Four electrons on a ring with a lattice of four wells

Four electrons (ħ = m = 1) move in the continuum on a ring of circumference 12, with −6 ≤ x ≤ 6, in the potential v(x) = −0.2 cos(πx/1.5). They have the softened Coulomb repulsion w(r) = 2/√(r² + 1) along the chord r = (12/π)|sin(πΔx/12)|. E is the lowest singlet without flux. What does a flux Φ of half a quantum do?

Bounds, including those on w and one-electron levels, are rounded outwards (lower ones down, upper ones up). Gaps come from the printed numbers.

The lowest one-electron levels are:
Φ | orbital | free wavenumber | energy to first order in v | certified at least
0 | 1 | 0 | 0 + 0 | −0.010
0 | 2, 3 | ±(1/6)π | 0.137 + 0 ± 0 | 0.125, 0.125
0 | 4, 5 | ±(1/3)π | 0.548 + 0 ± 0.100 | 0.446, 0.645
0 | 6, 7 | ±(1/2)π | 1.234 + 0 ± 0 | 1.240, 1.240
½ | 1, 2 | ±(1/12)π | 0.034 + 0 ± 0 | 0.024, 0.024
½ | 3, 4 | ±(1/4)π | 0.308 + 0 ± 0 | 0.288, 0.288
Dropping w gives E ≥ −2 × 0.010 + 2 × 0.125 = 0.230, and w ≥ w(12/π) ≥ 0.506 for each of six pairs raises that to 3.266.

A preliminary trial state gives E ≤ 4.68. Bazley's inequality w ≥ P[P(w + c)⁻¹P]⁻¹P − c holds for any projection P and shift c > 0. If P keeps the orbital products with energy under the cutoff 4.68 + 6c, all others stay at or above 4.68, and a finite matrix gives the bound. Projected singly, the pairs in the orbitals (1,1,2,2), even or odd under exchange, would trade means for harmonic means:
pair | number | ⟨w⟩ | 1/⟨1/(w + 0.02)⟩ − 0.02
(1,1) even | 1 | 0.900 | 0.744
(1,2) odd | 3 | 0.900 − 0.283 ≈ 0.617 | 0.589
(1,2) even | 1 | 0.900 + 0.283 ≈ 1.183 | 1.005
(2,2) even | 1 | 0.963 | 0.758
That configuration's mean energy is about 0.230 + 0.900 + 3 × 0.617 + 1.183 + 0.963 ≈ 5.127. The cutoff 4.8 keeps 504 singlets and gives 4.658.

Rayleigh–Ritz gives upper bounds, and gaps are relative to w's effect, 4.43.
c | cutoff | states | lower | upper | gap | time
0.02 | 4.8 | 504 | 4.65893 | 4.65947 | 0.012% | 0.18 s
0.5 | 7.68 | 1286 | 4.659279 | 4.659345 | 0.0015% | 1.0 s
At the fixed cutoff 4.8, c = 0.001 gives 4.65892, c = 0.01 gives 4.65893, c = 0.02 gives 4.65893 and c = 0.022 gives 4.65893. Altogether 4.659279 ≤ E ≤ 4.659345.

The same method encloses the other states.
state | bound without w | main orbitals and weight | lower | upper | minus E
lowest triplet at Φ = 0 | 0.230 | degenerate | 4.64468 | 4.64498 | [−0.014665, −0.014299]
lowest quintet at Φ = 0 | 0.686 | degenerate | 4.810874 | 4.810897 | [0.151529, 0.151618]
lowest singlet at Φ = ½ | 0.096 | degenerate | 4.591558 | 4.591645 | [−0.067787, −0.067634]
lowest triplet at Φ = ½ | 0.360 | degenerate | 4.70598 | 4.70623 | [0.046635, 0.046951]
lowest quintet at Φ = ½ | 0.624 | degenerate | 4.766939 | 4.766965 | [0.107594, 0.107686]
The flux lowers the ground state by between 0.053035 and 0.053422. The ground state is a triplet at Φ = 0 and a singlet at Φ = ½.

Other repulsions give:
w | ground state at Φ = 0 | at Φ = ½ | shift
0.2/√(r² + 1) | triplet [0.69781, 0.69788] | singlet [0.57639, 0.57646] | [−0.12149, −0.12135]
0.5/√(r² + 1) | triplet [1.38266, 1.38309] | singlet [1.27701, 1.27724] | [−0.10608, −0.10542]
1/√(r² + 1) | triplet [2.4945, 2.4958] | singlet [2.41096, 2.41140] | [−0.08484, −0.08310]
3/√(r² + 1) | triplet [6.73402, 6.73420] | singlet [6.69968, 6.69980] | [−0.03452, −0.03422]